15 free fermions in a floor plan of seven rectangles

· A B · ·
C D E F G

The lettered columns are 1, 1, 3, 2 and 1 wide, and the rows, from the top, 1 and 1 high. Spinless fermions fill the lowest 15 levels λₙ of the continuum −∇² in their union, which has hard walls. Bound each level and the total energy. Which level is sin πx sin πy?

Bounds are rounded outwards (lower ones down, upper ones up). Gaps and percentages come from the printed bounds.

With area 12, the Li–Yau bound on the sum is 2π×15²/12 ≥ 117.8. Cutting the region into rectangles, and freeing each side that isn't entirely wall, lowers every level. A rectangle's levels are π² times the sum of (half-waves/length)² along x and y:

piece | size | hard on | levels/π²
ABDE | 4×2 | bottom, top | 0 + (1/2)² = 1/4; (1/4)² + (1/2)² = 5/16; (1/2)² + (1/2)² = 1/2; (3/4)² + (1/2)² = 13/16; 0 + 1 = 1; (1/4)² + 1 = 17/16; (1/2)² + 1 = 5/4; 1 + (1/2)² = 5/4; (3/4)² + 1 = 25/16; (5/4)² + (1/2)² = 29/16; 1 + 1 = 2; too high: 0 + (3/2)² = 9/4
C | 1×1 | left, bottom, top | (1/2)² + 1 = 5/4; too high: (3/2)² + 1 = 13/4
FG | 3×1 | right, bottom, top | (1/6)² + 1 = 37/36; (1/2)² + 1 = 5/4; (5/6)² + 1 = 61/36; too high: (7/6)² + 1 = 85/36

Hard partitions raise every level:

piece | size | levels/π²
ABDE | 4×2 | (1/4)² + (1/2)² = 5/16; (1/2)² + (1/2)² = 1/2; (3/4)² + (1/2)² = 13/16; (1/4)² + 1 = 17/16; (1/2)² + 1 = 5/4; 1 + (1/2)² = 5/4; (3/4)² + 1 = 25/16; (5/4)² + (1/2)² = 29/16; 1 + 1 = 2; (1/4)² + (3/2)² = 37/16; (1/2)² + (3/2)² = 5/2; (3/2)² + (1/2)² = 5/2; too high: (5/4)² + 1 = 41/16
C | 1×1 | 1 + 1 = 2; too high: 1 + 2² = 5
FG | 3×1 | (1/3)² + 1 = 10/9; (2/3)² + 1 = 13/9; 1 + 1 = 2; too high: (4/3)² + 1 = 25/9

Crouzeix–Raviart levels μₙ on triangles of diameter at most h give 1/λₙ ≤ 1/μₙ + (0.1893h)² (Liu). This proves λ₁₈ ≥ 25.3, which lets the Lehmann–Goerisch method turn 17 piecewise polynomial Ritz functions into lower bounds. Level by level, there are four lower bounds and two upper ones:

n | ≥ cut | ≥ enclosing 8×2 box | ≥ Liu | ≥ Lehmann | ≤ Ritz | ≤ partitioned
1 | 2.46 | 2.62 | 3.01 | 3.0310 | 3.0311 | 3.09
2 | 3.08 | 3.08 | 4.66 | 4.7002 | 4.7003 | 4.94
3 | 4.93 | 3.85 | 7.27 | 7.3543 | 7.3544 | 8.02
4 | 8.01 | 4.93 | 9.94 | 10.0710 | 10.0712 | 10.49
5 | 9.86 | 6.32 | 10.26 | 10.3649 | 10.3650 | 10.97
6 | 10.14 | 8.01 | 10.89 | 11.0186 | 11.0187 | 12.34
7 | 10.48 | 10.02 | 12.18 | 12.3144 | 12.3145 | 12.34
8 | 12.33 | 10.02 | 12.40 | 12.5783 | 12.5784 | 14.26
9 | 12.33 | 10.48 | 13.88 | 14.0877 | 14.0878 | 15.43
10 | 12.33 | 11.25 | 15.47 | 15.7007 | 15.7010 | 17.89
11 | 12.33 | 12.33 | 16.23 | 16.5211 | 16.5214 | 19.74
12 | 15.42 | 12.33 | 18.23 | 18.5709 | 18.5714 | 19.74
13 | 16.72 | 13.72 | 19.39 | 19.7385 | 19.7395 | 19.74
14 | 17.88 | 14.95 | 21.93 | 22.4398 | 22.4441 | 22.83
15 | 19.73 | 15.42 | 22.33 | 22.8082 | 22.8139 | 24.68

Below, bracketing sums the cut and partitioned columns, and the finer Liu row and the last row sum theirs. The other rows are separate runs. Rows with a polynomial degree use Lehmann–Goerisch and Ritz, on meshes that are plain or graded towards the re-entrant corners. Liu's totals are compared with the last upper bound.

method | size | total ≥ | total ≤ | gap/upper | time
bracketing | 3 and 3 pieces | 168 | 217 | 23% | –
Liu, h = 0.53 | 374 edges | 161.4 | – | 20% | 30 ms
Liu, h = 0.13 | 6248 edges | 198.0 | – | 1.6% | 0.5 s
degree 2 | 111 functions | no bound, as Ritz value 17 is 27.73 | 215.6 | – | 6 ms
degree 3 | 265 functions | 189 | 203 | 6.9% | 20 ms
degree 3, graded | 469 functions | 192.7 | 202.1 | 4.7% | 30 ms
degree 5, graded | 1931 functions | 201.299 | 201.313 | 0.0070% | 90 ms

The function sin πx sin πy vanishes on every grid line, so 2π² = 19.739… is an exact level. Only the enclosure of λ₁₃ contains it, so it is that level, and simple. It has 12 nodal domains, where Courant's theorem allows 13.